A renormalized lower bound for a spin-½ chain with XYY, YYX, X and Z terms

Each site n ∈ ℤ has a spin ½, with Pauli matrices Xₙ, Yₙ, Zₙ, and

H = Σₙ [XₙYₙ₊₁Yₙ₊₂ + YₙYₙ₊₁Xₙ₊₂ + 1.5 Xₙ − Zₙ].

Bound the ground-state energy per site, e, by consistent marginals that a matrix-product tensor compresses.

Bounds are rounded outwards (lower ones down, upper ones up). Gaps come from the printed numbers.

Take the matrix-product state with A(↑) = [[9, −2], [2, −2]] and A(↓) = [[−5, −4], [4, −4]]. On the entries 11, 12, 22 of a symmetric M, its transfer map M → ΣAMAᵀ is [[106, 4, 20], [−2, −18, 20], [20, −40, 20]], with leading eigenvalue 110.34. Contracting with the left and right fixed points [[0.824, −0.015], [−0.015, 0.176]] and [[0.824, 0.015], [0.015, 0.176]] (shown rounded) gives ⟨XₙYₙ₊₁Yₙ₊₂⟩ = −0.34402, ⟨YₙYₙ₊₁Xₙ₊₂⟩ = −0.34402, ⟨Xₙ⟩ = −0.73278 and ⟨Zₙ⟩ = 0.41486, so e ≤ −2.2020. Bond dimension χ = 32 gives e ≤ −2.203921. The best product state found has −1.948483, which puts the correlation energy at about 0.255438. Gaps to −2.203921, in brackets below, are fractions of that.

Minimizing the energy over density matrices of a window whose left and right marginals agree gives e ≥ −2.508 on 3 sites (119%), −2.224 on 4 (7.9%), −2.20471 on 5 (0.31%), −2.20430 on 6 (0.15%) and −2.20426 on 7 (0.13%), the last in 2 s.

Beyond six sites, keep only ω = (1⊗W⊗1)ρ(1⊗W⊗1)ᵀ, of side 4χ², where W sends the inner spins to the product of their matrices: ↑↑ → [[77, −14], [14, 0]], ↑↓ → [[−53, −28], [−18, 0]], ↓↑ → [[−53, 18], [28, 0]], ↓↓ → [[9, 36], [−36, 0]], and so on. If R and L multiply in one more spin's matrix on the right and on the left, the next length's ω′ ⪰ 0 has tr_right ω′ = (1⊗R)ω(1⊗R)ᵀ and tr_left ω′ = (L⊗1)ω(L⊗1)ᵀ. The true state meets all these conditions whatever the tensor, so each entry below is a lower bound on e. A column ends when it stalls, closes the gap or grows costly.

sites | side of ρ | the tensor above | a χ = 3 tensor with energy −2.20339 | a χ = 4 tensor with energy −2.20365
8 | 256 | −2.204017 (0.038%), 0.3 s | −2.203996 (0.029%), 0.8 s | −2.203952 (0.012%), 5 s
12 | 4096 | −2.204012 (0.036%), 0.5 s | −2.203989 (0.027%), 2 s | −2.203944 (0.0090%), 15 s
16 | 65536 | −2.204012 (0.036%), 0.8 s | −2.203989 (0.027%), 4 s | −2.203944 (0.0090%), 30 s

Compression leaves a gap of 0.000023 at best in this table, 15 times smaller than the 0.000339 of seven full sites. A random χ = 2 tensor gives −2.20407 (0.058%) on 12 sites. Altogether −2.203944 ≤ e ≤ −2.203921. The lower bound comes from the table's entry for 12 sites and χ = 4, and the upper from the state with χ = 32, by separate certificates that are not printed.

uncertified mean | optimum on 12 sites, χ = 4 | a trial state of large χ
XₙYₙ₊₁Yₙ₊₂ | −0.3375 | −0.3375
YₙYₙ₊₁Xₙ₊₂ | −0.3375 | −0.3375
Xₙ | −0.7343 | −0.7343
Zₙ | 0.4274 | 0.4276